Young-diagram inequalities for the SU(4) J₂–J₃ chain

For each n ∈ ℤ, the site aₙ has four states (colours), P swaps two sites, and

H = Σₙ [P(aₙ, aₙ₊₂) + 2 P(aₙ, aₙ₊₃)].

Bound the ground-state energy per site, e, in exact rationals.

Bounds are rounded outwards (lower ones down, upper ones up), but values after ≈ are rounded to the nearest. The gap and percentages come from the printed bounds.

Averaged over n, let x = ⟨P(aₙ, aₙ₊₂)⟩ and y = ⟨P(aₙ, aₙ₊₃)⟩, so that e = x + 2y. A block here is two groups of sites, with one coupling inside each and one between them. The sum P(A) of all swaps in a group equals Σ(column − row) over the boxes of its Young diagram, which has at most four rows and is written by row lengths. The swaps across are P(A; B) = P(A ∪ B) − P(A) − P(B), and α⊗β → γ gives the diagrams of A, B and A ∪ B. A block's lowest level is a linear inequality on the means, and a linear program combines these.

Single bonds give x ≥ −1 and y ≥ −1, so e ≥ −1 − 2 = −3. Such blocks of three or four gain nothing in x and y alone.

Blocks of five sites:
- P(a₁, a₂, a₆, a₇; a₄) is least for [211]⊗[1] → [2111], at −5 + 2 = −3, so x + y ≥ −3/2 (the last optimum had −2).
Then e = (x + y) + y ≥ −3/2 − 1 = −5/2 = −2.5. An optimal point is x = −1/2, y = −1. Such blocks of six gain nothing in x and y alone.

Bring in the uncoupled p = ⟨P(aₙ, aₙ₊₁)⟩ and q = ⟨P(aₙ, aₙ₊₆)⟩, which must cancel in the end:
- 2P(a₁, a₂; a₄) − P(a₁, a₂) is least for [11]⊗[1] → [111], at 2(−3 + 1) − (−1) = −3, tied with [2]⊗[1] → [21], so 2x + 2y − p ≥ −3.
- P(a₂, a₃, a₄, a₇; a₁, a₅) is least for [211]⊗[2] → [2211], at −5 + 2 − 1 = −4, tied with [22]⊗[11] → [2211], [22]⊗[2] → [222] and [31]⊗[11] → [3111], so 3x + 2y + 2p + q ≥ −4.
- 2P(a₁, a₇; a₄) − P(a₁, a₇) is least for [11]⊗[1] → [111], at 2(−3 + 1) − (−1) = −3, tied with [2]⊗[1] → [21], so 4y − q ≥ −3.
Then e = (2/7)(2x + 2y − p) + (1/7)(3x + 2y + 2p + q) + (4/7)y + (1/7)(4y − q) ≥ −6/7 − 4/7 − 4/7 − 3/7 = −17/7 ≈ −2.4286. An optimal point is x = −3/7, y = −1, p = 1/7, q = −1.

Bring in the uncoupled r = ⟨P(aₙ, aₙ₊₄)⟩ and t = ⟨P(aₙ, aₙ₊₅)⟩, which must cancel in the end:
- 3P(a₃, a₄, a₇; a₁) − P(a₃, a₄, a₇) is least for [111]⊗[1] → [1111], at 3(−6 + 3) − (−3) = −6, tied with [21]⊗[1] → [211] and [3]⊗[1] → [31], so 3x + 2y − p + 3q − r ≥ −6.
- 4P(a₁, a₂, a₆, a₇; a₄) − P(a₁, a₂, a₆, a₇) is least for [211]⊗[1] → [2111], at 4(−5 + 2) − (−2) = −10, tied with [31]⊗[1] → [311] and [4]⊗[1] → [41], so 8x + 8y − 2p − q − r − 2t ≥ −10.
- P(a₁, a₂, a₃, a₄, a₆, a₇) is least in [2211], at −1 − 2 − 3 + 1 = −5, so 3x + 3y + 4p + q + 2r + 2t ≥ −5.
- 2P(a₁, a₂, a₇; a₄, a₅) − P(a₄, a₅) is least for [111]⊗[2] → [2111], at 2(−5 + 3 − 1) − 1 = −7, tied with [21]⊗[11] → [2111] and [21]⊗[2] → [221], so 4x + 6y − p + 2r ≥ −7.
Then e = (1/68)(2x + 2y − p) + (3/34)(3x + 2y − p + 3q − r) + (1/17)(8x + 8y − 2p − q − r − 2t) + (1/17)(3x + 3y + 4p + q + 2r + 2t) + (1/68)(4x + 6y − p + 2r) + (9/34)(4y − q) ≥ −3/68 − 9/17 − 10/17 − 5/17 − 7/68 − 27/34 = −40/17 ≈ −2.3529. An optimal point is x = −42/85, y = −79/85, p = 13/85, q = −61/85, r = 6/17, t = −113/170.

All two-group blocks of up to six among seven consecutive sites, with 6 unknowns, stay at −40/17. The uncoupled p, q, r and t were picked with hindsight, by trying subsets of the means in this program's certificate.

From above, take products of antisymmetrized blocks. A swap is −1 inside one, and between blocks its mean is the chance of equal colours. Periods of 1, 2, 3 and 4 sites were searched.
- Single sites, repeated every four sites: give colour 1 to a₁, colour 2 to a₂, colour 3 to a₃ and colour 4 to a₄. Then x = 0 and y = 0, so e ≤ 0.
- Pairs, repeated every four sites: antisymmetrize a₁a₄ in colours {1, 2} and a₃a₆ in colours {3, 4}. Then x = 0 and y = (−2×1 + 2×0)/4 = −1/2, so e ≤ −1.
- Up to four sites, repeated every four sites: antisymmetrize a₁a₃a₄a₆ in a singlet. Then x = (−2×1 + 2×1/4)/4 = −3/8 and y = (−2×1 + 2×1/4)/4 = −3/8, so e ≤ −9/8 = −1.125.

Numerically, weighted clusters of 8 sites certify e ≥ −2.216 (4 s), and a matrix-product state of bond dimension 32 certifies e ≤ −1.456 (7 s). The gap between the rational bounds −40/17 and −9/8 is 1.228, about 56% of the best upper bound's depth below the infinite-temperature energy of 0.75.

The matrix-product state has x = −0.242, y = −0.607, p = 0.169, q = −0.001, r = 0.419 and t = 0.198 (uncertified).

With coupling J on the y bonds, e = x + Jy. Leaving out the uncoupled pairs, the inequalities above give:

J | optimal x, y | e ≥
0 to 1 | −1, −1/2 | −1 − (1/2)J
1 to 4 | −1/2, −1 | −1/2 − J